Free energy of the hard-core lattice gas on the stacked dice lattice

The infinite stacked dice lattice has sites A, B and C in each cell (x,y,z). The bonds are A–A(0,0,1), A–B, A–B(−1,0,0), A–B(0,−1,0), B–B(0,0,1), B–C, B–C(−1,0,0), B–C(0,−1,0), C–C(0,0,1) and their translates, where a bare letter means cell 0. Each site holds n = 0 or 1 particles. The Boltzmann weight has a factor (1 − nᵢnⱼ) for each bond and (1/3)^nᵢ for each site. Z sums these weights on a box of N sites with free boundaries. Bound p = lim (ln Z)/N, which is −βf per site.

Bounds are rounded outwards (lower ones down, upper ones up), and the gaps between them come from the printed numbers.

Label sublattices by z mod 2, and give the states 0, 1 independent probabilities (1, 0) on A₀, B₁ and C₀; (3/4, 1/4) on A₁, B₀ and C₁, which breaks no exclusion. By Gibbs–Bogoliubov, p is at least any state's entropy plus its mean log weight, here 0.2812 + (1/8) ln(1/3), so p ≥ 0.1438.

Order the sites by z, then y, then x, then letter, and write the weight as a product of one factor W per site, which depends on that site and on a few earlier ones, its shield. Summing over the last site turns its W into a number R(shield), and so on backwards, so each site multiplies Z by between min R and max R. Moving a positive factor from some sites in one W to their translates in another leaves p unchanged, and can make R more even. Each site is numbered 0, and its shield 1, 2, … is the first k of its list, but always includes those before the semicolon, with which it interacts.
A: B(−1,0,0), B(0,−1,0), A(0,0,−1); C(−1,0,0), C(0,−1,0), B(0,0,−1), B(1,−1,0), C(0,0,−1), A(0,1,−1), A(1,0,−1), C(1,−1,0), B(0,1,−1)
B: A, C(−1,0,0), C(0,−1,0), B(0,0,−1); B(1,−1,0), C(0,0,−1), A(0,1,−1), A(1,0,−1), C(1,−1,0), B(0,1,−1), B(1,0,−1), B(−1,1,−1)
C: B, C(0,0,−1); C(1,−1,0), B(0,1,−1), B(1,0,−1), A(1,1,−1), B(1,−1,0), B(2,−1,0), C(0,1,−1), C(1,0,−1), A(0,2,−1), C(−1,1,−1)
States that break an exclusion within the shield cannot occur, and are left out.

With nothing moved, only the sites that interact with site 0 matter.
A: W = (1 − n₀n₁)(1 − n₀n₂)(1 − n₀n₃) · (1/3)^n₀, so R(000) = 1 + 1/3 = 4/3, and otherwise R = 1.
B: W = (1 − n₀n₁)(1 − n₀n₂)(1 − n₀n₃)(1 − n₀n₄) · (1/3)^n₀, so R(0000) = 1 + 1/3 = 4/3, and otherwise R = 1.
C: W = (1 − n₀n₁)(1 − n₀n₂) · (1/3)^n₀, so R(00) = 1 + 1/3 = 4/3, R(01) = R(10) = R(11) = 1.
Hence 1 × 1 × 1 ≤ e^(3p) ≤ 4/3 × 4/3 × 4/3, and 0.000 ≤ p ≤ 0.288.

At k = 2, move factors from 3 of A to 0 of A; 1 of A to 0 of B; 2 of A to 0 of B; 1 of C to 0 of B and 2 of C to 0 of C.
A: W = (1 − n₀n₁)(1 − n₀n₂)(1 − n₀n₃) · (1/3)^n₀ · (9/10)^(n₀ − n₁ − n₂ − n₃), so R(000) = 1 + 3/10 = 13/10, R(001) = R(010) = R(100) = 10/9, R(011) = R(101) = R(110) = 100/81, R(111) = 1000/729.
B: W = (1 − n₀n₁)(1 − n₀n₂)(1 − n₀n₃)(1 − n₀n₄) · (1/3)^n₀ · (9/10)^(2n₀) · (7/8)^n₀, so R(0000) = 1 + 189/800 = 989/800, and otherwise R = 1.
C: W = (1 − n₀n₁)(1 − n₀n₂) · (1/3)^n₀ · (8/7)^(−n₀ + n₁ + n₂), so R(00) = 1 + 7/24 = 31/24, R(01) = R(10) = 8/7, R(11) = 64/49.
Hence 10/9 × 1 × 8/7 ≤ e^(3p) ≤ 1000/729 × 989/800 × 64/49, and 0.079 ≤ p ≤ 0.266.

Next, arbitrary moved factors are optimized for each side separately, the lower one by a local search. The upper bound is then the Markov entropy decomposition, which replaces the entropy per site by that of a site given its shield. Gaps are relative to Δ ≈ 0.190, the midpoint of the best bounds.
k | shield states | p ≥ | p ≤ | gap/Δ | time
2 | 28 | 0.181 | 0.235 | 28% | 0.09 s
3 | 32 | 0.181 | 0.224 | 23% | 0.1 s
4 | 40 | 0.181 | 0.224 | 23% | 0.1 s
5 | 62 | 0.181 | 0.210 | 15% | 0.1 s
6 | 91 | 0.182 | 0.202 | 11% | 0.1 s
8 | 253 | 0.182 | 0.193 | 5.8% | 0.2 s
10 | 705 | 0.1840 | 0.1927 | 4.6% | 0.4 s
12 | 1,858 | 0.1868 | 0.1926 | 3.1% | 1 s

Adding C(0,−1,0) for A, B(1,−1,0) for B and B(1,0,−1) for C at k = 5 divides the gap by 1.5, while adding C(−1,0,0) for A and B(0,1,−1) for C at k = 4 doesn't change it to the digits shown. The Bethe approximation, 0.1886, is not excluded by the bounds. At k = 8, the upper bound is 0.288 with nothing moved, 0.235 with one-site factors, 0.195 with pairs, 0.194 with triples and 0.193 with four-site factors, as with all factors.

The local distribution that attains the k = 12 upper bound has, uncertified, ⟨nᵢ⟩ = 0.133, against 0.125 in the product state. With the weight (1/3)^(nᵢ) changed to w^(nᵢ), the bounds on p are these.
w | product state ≥ | k = 8 ≥ | k = 8 ≤
1/8 | 0.058 | 0.0915 | 0.0932
1/5 | 0.091 | 0.1293 | 0.1337
1/4 | 0.111 | 0.1509 | 0.1574
1/3 | 0.143 | 0.182 | 0.193
2/5 | 0.168 | 0.204 | 0.219
1/2 | 0.202 | 0.233 | 0.254
2/3 | 0.255 | 0.275 | 0.306